Anticommuting sets for the transverse-field Ising model on an infinite decorated chain of three sites per cell

Each site has a spin ½ with Pauli matrices X, Y, Z, and a string is a product of these. H is the sum of h over all shifts of the site numbers by multiples of 3. Enclose the ground-state energy per cell, e₀, for
  (a) h = −Z₁Z₃ − Z₁Z₅ − Z₂Z₃ + 2Z₂Z₄ − Z₂Z₆ + Z₃Z₆ − 4X₁ − 4X₂ − X₃
  (b) h = −Z₁Z₃ − 4Z₁Z₅ − Z₂Z₃ − 2Z₂Z₄ − 4Z₂Z₆ − 4Z₃Z₆ − X₁ − 3X₂ − X₃
  (c) h = Z₁Z₃ + Z₁Z₅ + Z₂Z₃ + Z₂Z₄ + Z₂Z₆ + Z₃Z₆ − 4X₁ − 4X₂ − 4X₃

Bounds are rounded outwards (lower ones down, upper ones up). Percentages come from the rounded numbers as printed.

(a) Giving each term its own lowest eigenvalue, e₀ ≥ −16. After averaging the state over shifts, a string and its shifts have the same mean. These terms anticommute:
  Z₁Z₃ with X₁, X₃
  Z₁Z₅ with X₁, X₅
  Z₂Z₃ with X₂, X₃
  Z₂Z₄ with X₂, X₄
  Z₂Z₆ with X₂, X₆
  Z₃Z₆ with X₃, X₆
A sum Σ aP of mutually anticommuting strings squares to Σ a², so it is at least −√(Σ a²). Splitting the terms into such groups,
  −4X₁ − Z₁Z₃ ≥ −√(16 + 1) = −√17
  −4X₂ + 2Z₂Z₄ ≥ −√(16 + 4) = −2√5
  −X₃ − Z₂Z₃ ≥ −√(1 + 1) = −√2
  −Z₁Z₅ − Z₂Z₆ + Z₃Z₆ ≥ −3 (term by term)
and e₀ ≥ −3 − √2 − 2√5 − √17 ≥ −13.0095.

Putting a = ⟨P⟩ gives Σ⟨P⟩² ≤ 1 on any such set. These inequalities can be added with weights, even where the sets overlap. The weighted sets
  1 × {Z₁Z₃, X₁}
  1 × {Z₂Z₃, X₂}
  1 × {Z₂Z₄, X₂}
  1 × {Z₂Z₄, X₄}
  1 × {Z₁Z₅, X₁}
  1 × {Z₂Z₆, X₂}
  1 × {Z₃Z₆, X₃}
add up to ⟨Z₁Z₃⟩² + ⟨Z₁Z₅⟩² + ⟨Z₂Z₃⟩² + 2⟨Z₂Z₄⟩² + ⟨Z₂Z₆⟩² + ⟨Z₃Z₆⟩² + 3⟨X₁⟩² + 3⟨X₂⟩² + ⟨X₃⟩² ≤ 7. By Cauchy–Schwarz, with each squared coupling divided by its coefficient in that sum,
  ⟨h⟩² ≤ 7·(1 + 1 + 1 + 4/2 + 1 + 1 + 16/3 + 16/3 + 1) = 392/3,
so e₀ ≥ −14√6/3 ≥ −11.4310.

For an upper bound, take the state (unnormalized, with Z = 1 on ↑), repeated every three sites:
  3|↑↑↑⟩ + 2|↑↑↓⟩ + 3|↑↓↑⟩ + 3|↑↓↓⟩ + 3|↓↑↑⟩ + 3|↓↑↓⟩ + 2|↓↓↑⟩ + 3|↓↓↓⟩ on sites 2, 4 and 6, with ⟨X₂⟩ = ⟨X₄⟩ = ⟨X₆⟩ = 30/31, ⟨Z₂⟩ = ⟨Z₄⟩ = ⟨Z₆⟩ = 0, ⟨Z₂Z₄⟩ = −5/31, ⟨Z₂Z₆⟩ = ⟨Z₄Z₆⟩ = 5/31
A term's mean is the product of its parts' means in the blocks. This gives ⟨h⟩ = −5/31 + 2·(−5/31) − 5/31 − 4·(30/31) − 4·(30/31) − 30/31 = −290/31 ≤ −9.3548.

Hence −11.4310 ≤ e₀ ≤ −9.3548, a gap of 22% of the trial energy's depth below the spectrum's mean (at 0). A ring of 12 sites gives −9.770 (uncertified).

(b) Term by term, e₀ ≥ −21. Grouping the terms,
  −X₁ − 4Z₁Z₅ ≥ −√(1 + 16) = −√17
  −3X₂ − 4Z₂Z₆ ≥ −√(9 + 16) = −5
  −X₃ − 4Z₃Z₆ ≥ −√(1 + 16) = −√17
  −Z₁Z₃ − Z₂Z₃ − 2Z₂Z₄ ≥ −4 (term by term)
and e₀ ≥ −9 − 2√17 ≥ −17.2463.

The weighted sets
  1 × {Z₁Z₃, X₁}
  1 × {Z₂Z₃, X₂}
  2 × {Z₂Z₄, X₂}
  2 × {Z₁Z₅, X₁}
  2 × {Z₁Z₅, X₅}
  4 × {Z₂Z₆, X₂}
  4 × {Z₃Z₆, X₃}
add up to ⟨Z₁Z₃⟩² + 4⟨Z₁Z₅⟩² + ⟨Z₂Z₃⟩² + 2⟨Z₂Z₄⟩² + 4⟨Z₂Z₆⟩² + 4⟨Z₃Z₆⟩² + 3⟨X₁⟩² + 9⟨X₂⟩² + 4⟨X₃⟩² ≤ 16. By Cauchy–Schwarz,
  ⟨h⟩² ≤ 16·(1 + 16/4 + 1 + 4/2 + 16/4 + 16/4 + 1/3 + 9/9 + 1/4) = 844/3,
so e₀ ≥ −16.7730.

For an upper bound, take these blocks side by side, repeated every three sites:
  |↓⟩ on site 1, with ⟨X₁⟩ = 0, ⟨Z₁⟩ = −1
  |↑↓⟩ + 7|↓↓⟩ on sites 2 and 6, with ⟨X₂⟩ = 7/25, ⟨Z₂⟩ = −24/25, ⟨X₆⟩ = 0, ⟨Z₆⟩ = −1, ⟨Z₂Z₆⟩ = 24/25
This gives ⟨h⟩ = −(−1)·(−1) − 4·(−1)·(−24/25) − (−24/25)·(−1) − 2·(−24/25)·(−1) − 4·(24/25) − 4·(−1)·(−1) − 3·(7/25) = −82/5 = −16.4.

Hence −16.7730 ≤ e₀ ≤ −16.4, a gap of 2.3% of the trial energy's depth below the spectrum's mean (at 0). A ring of 12 sites gives −16.513.

(c) Term by term, e₀ ≥ −18. Grouping the terms,
  −4X₁ + Z₁Z₃ ≥ −√(16 + 1) = −√17
  −4X₂ + Z₂Z₃ ≥ −√(16 + 1) = −√17
  −4X₃ + Z₃Z₆ ≥ −√(16 + 1) = −√17
  Z₂Z₄ + Z₁Z₅ + Z₂Z₆ ≥ −3 (term by term)
and e₀ ≥ −3 − 3√17 ≥ −15.3694.

The weighted sets
  1 × {Z₁Z₃, X₁}
  1 × {Z₂Z₃, X₃}
  1 × {Z₂Z₄, X₂}
  1 × {Z₁Z₅, X₁}
  1 × {Z₂Z₆, X₂}
  1 × {Z₃Z₆, X₃}
add up to ⟨Z₁Z₃⟩² + ⟨Z₁Z₅⟩² + ⟨Z₂Z₃⟩² + ⟨Z₂Z₄⟩² + ⟨Z₂Z₆⟩² + ⟨Z₃Z₆⟩² + 2⟨X₁⟩² + 2⟨X₂⟩² + 2⟨X₃⟩² ≤ 6. By Cauchy–Schwarz,
  ⟨h⟩² ≤ 6·(1 + 1 + 1 + 1 + 1 + 1 + 16/2 + 16/2 + 16/2) = 180,
so e₀ ≥ −6√5 ≥ −13.4165.

For an upper bound, take the state, repeated every three sites:
  3|↑↑↑⟩ + 4|↑↑↓⟩ + 4|↑↓↑⟩ + 4|↑↓↓⟩ + 4|↓↑↑⟩ + 4|↓↑↓⟩ + 4|↓↓↑⟩ + 3|↓↓↓⟩ on sites 2, 4 and 6, with ⟨X₂⟩ = ⟨X₄⟩ = ⟨X₆⟩ = 56/57, ⟨Z₂⟩ = ⟨Z₄⟩ = ⟨Z₆⟩ = 0, ⟨Z₂Z₄⟩ = ⟨Z₂Z₆⟩ = ⟨Z₄Z₆⟩ = −7/57
This gives ⟨h⟩ = −7/57 − 7/57 − 7/57 − 4·(56/57) − 4·(56/57) − 4·(56/57) = −231/19 ≤ −12.1578.

Hence −13.4165 ≤ e₀ ≤ −12.1578, a gap of 10% of the trial energy's depth below the spectrum's mean (at 0). A ring of 12 sites gives −12.343.